Deep tunnelling of CD₃ in 2-methyl-1,4-benzoquinone

The CD₃ group of 2-methyl-1,4-benzoquinone (SMILES CC1=CC(=O)C=CC1=O) turns about its C–C bond. In cm⁻¹, on 2π-periodic functions,

H = −2.71 d²/dφ² + V, V = 514(1 − cos 3φ)/2 − 3(1 − cos 6φ)/2.

V was fitted to MP2/def2-TZVP energies along a relaxed scan, and F = 2.71 comes from the reduced moment of inertia; the rounded numbers define H.

The ground state, of energy E₀, has period 2π/3. The lowest level whose state gains a phase exp(2πi/3) over that angle lies higher by δ. Bound δ without subtracting two energies. All claims are about this model, not about experiment.

Bounds on E₀, δ and the integrals M and R are rounded outwards (lower ones down, upper ones up), but the tabulated q± and ψ± to the nearest. Ratios, percentages and bounds on δ come from the printed numbers.

Put θ = 3φ, let ψ be the ground state, and write M = ∫ψ² dθ and R = ∫ψ⁻² dθ over one period. Write the other state as fψ, with f(θ + 2π) = exp(2πi/3)f(θ). Then δ = min 24.39∫ψ²|f′|²/∫ψ²|f|². Over any period f changes by √3|f|, so by Cauchy–Schwarz 3|f|² ≤ R∫ψ²|f′|², and δ ≥ 73.17/(MR). Since 4·3 < 514, V rises all the way from θ = 0 to π, and ψ falls. Now try f = 1 + (exp(2πi/3) − 1)t, with t(θ) = R⁻¹∫₀^θ ψ⁻². It has |f|² = 1 − 3t(1 − t), and ψ²t ≤ θ/R up to π, so ∫ψ²|f|² ≥ M − 3π²/R and δ ≤ 73.17/(MR − 3π²).

A rough E₀ is enough. With c = cos θ, exp(2.14c) has local energy 142.3036 − 204.8054c + 114.6964c² ≥ 50.8, which is Barta's lower bound. The state cos^8(θ/2) has ⟨c⟩ = 8/9 and energy 24.39·8²/60 + 514/18 − 3·17/(9·10) ≈ 26.02 + 28.56 − 0.57. So 50.8 ≤ E₀ ≤ 54.1.

Start at the barrier top with ψ = 1, ψ′ = 0, and follow ψ″ = qψ, q = (V − E₀)/24.39, into the well. By Sturm's comparison a larger q makes ψ larger. On 6 steps of 30°, use q₊ = (max V − 50.8)/24.39 or q₋ = (min V − 54.1)/24.39, with values of ψ± at each step's end:

θ | V | q₋ | q₊ | ψ₋ | ψ₊
180° to 150° | 514.0 to 478.8 | 17.41 | 18.99 | 4.50 | 4.95
150° to 120° | 478.8 to 383.3 | 13.50 | 17.55 | 32.4 | 44.8
120° to 90° | 383.3 to 254.0 | 8.196 | 13.63 | 165 | 330
90° to 60° | 254.0 to 126.3 | 2.958 | 8.331 | 522 | 1700
60° to 30° | 126.3 to 33.7 | −0.8372 | 3.093 | 955 | 5450
30° to 0° | 33.7 to 0.0 | −2.218 | −0.7019 | held | 10200

The first entries are cosh(4.173π/6) and cosh(4.358π/6). ψ₋ is held constant from the step on which it would turn down, since the true ψ keeps rising. Integrating exactly, M ≤ 2∫ψ₊² ≤ 8.19×10⁷ and R ≤ 2∫ψ₋⁻² ≤ 0.481, which already proves δ ≥ 1.85×10⁻⁶ cm⁻¹. The table refines the steps, and its starred rows use 53.858 ≤ E₀ ≤ 53.859, from 11 plane waves and a Schur complement.

steps | M | R | δ | upper/lower | time
6 | [1690000, 8.19×10⁷] | [0.459, 0.481] | [1.85×10⁻⁶, 9.44×10⁻⁵] | 51 | 2 ms
20 | [7340000, 2.53×10⁷] | [0.4598, 0.4644] | [6.22×10⁻⁶, 2.17×10⁻⁵] | 3.5 | 2 ms
100 | [1.15×10⁷, 1.65×10⁷] | [0.4604, 0.4627] | [9.58×10⁻⁶, 1.39×10⁻⁵] | 1.45 | 7 ms
500 | [1.26×10⁷, 1.51×10⁷] | [0.4606, 0.4625] | [1.04×10⁻⁵, 1.27×10⁻⁵] | 1.22 | 40 ms
2500 | [1.28×10⁷, 1.48×10⁷] | [0.4606, 0.4624] | [1.06×10⁻⁵, 1.25×10⁻⁵] | 1.18 | 200 ms
2500* | [1.300×10⁷, 1.312×10⁷] | [0.462240, 0.462262] | [1.206×10⁻⁵, 1.218×10⁻⁵] | 1.0100 | 200 ms
20000* | [1.3053×10⁷, 1.3069×10⁷] | [0.4622494, 0.4622525] | [1.2111×10⁻⁵, 1.2127×10⁻⁵] | 1.0013 | 1.4 s

At 2500 steps the rough E₀ accounts for 94% of ln(upper/lower). In the end E₀ is known to 0.001 cm⁻¹ and δ to 1.6×10⁻⁸, or 0.13% of itself; subtraction would need both levels to 10 digits (uncertified, it gives 1.2119×10⁻⁵). Half a tunnelling period of the CD₃ group in 2-methyl-1,4-benzoquinone is about 1.4×10⁻⁶ s. Mathieu's deep-well formula 146.34·√(2/π)·s^(3/4)·exp(−4√s), with s = 514/24.39 ≈ 21.0742 and the term −3(1 − cos 6φ)/2 ignored, gives 1.22×10⁻⁵, or 1.01 times the lower bound.

Gaps and ratios use the printed bounds unless stated. Intermediate decimals and uncertified values are each rounded from full precision. The final bounds are the row with 20000 steps, and the worked staircase is the first row.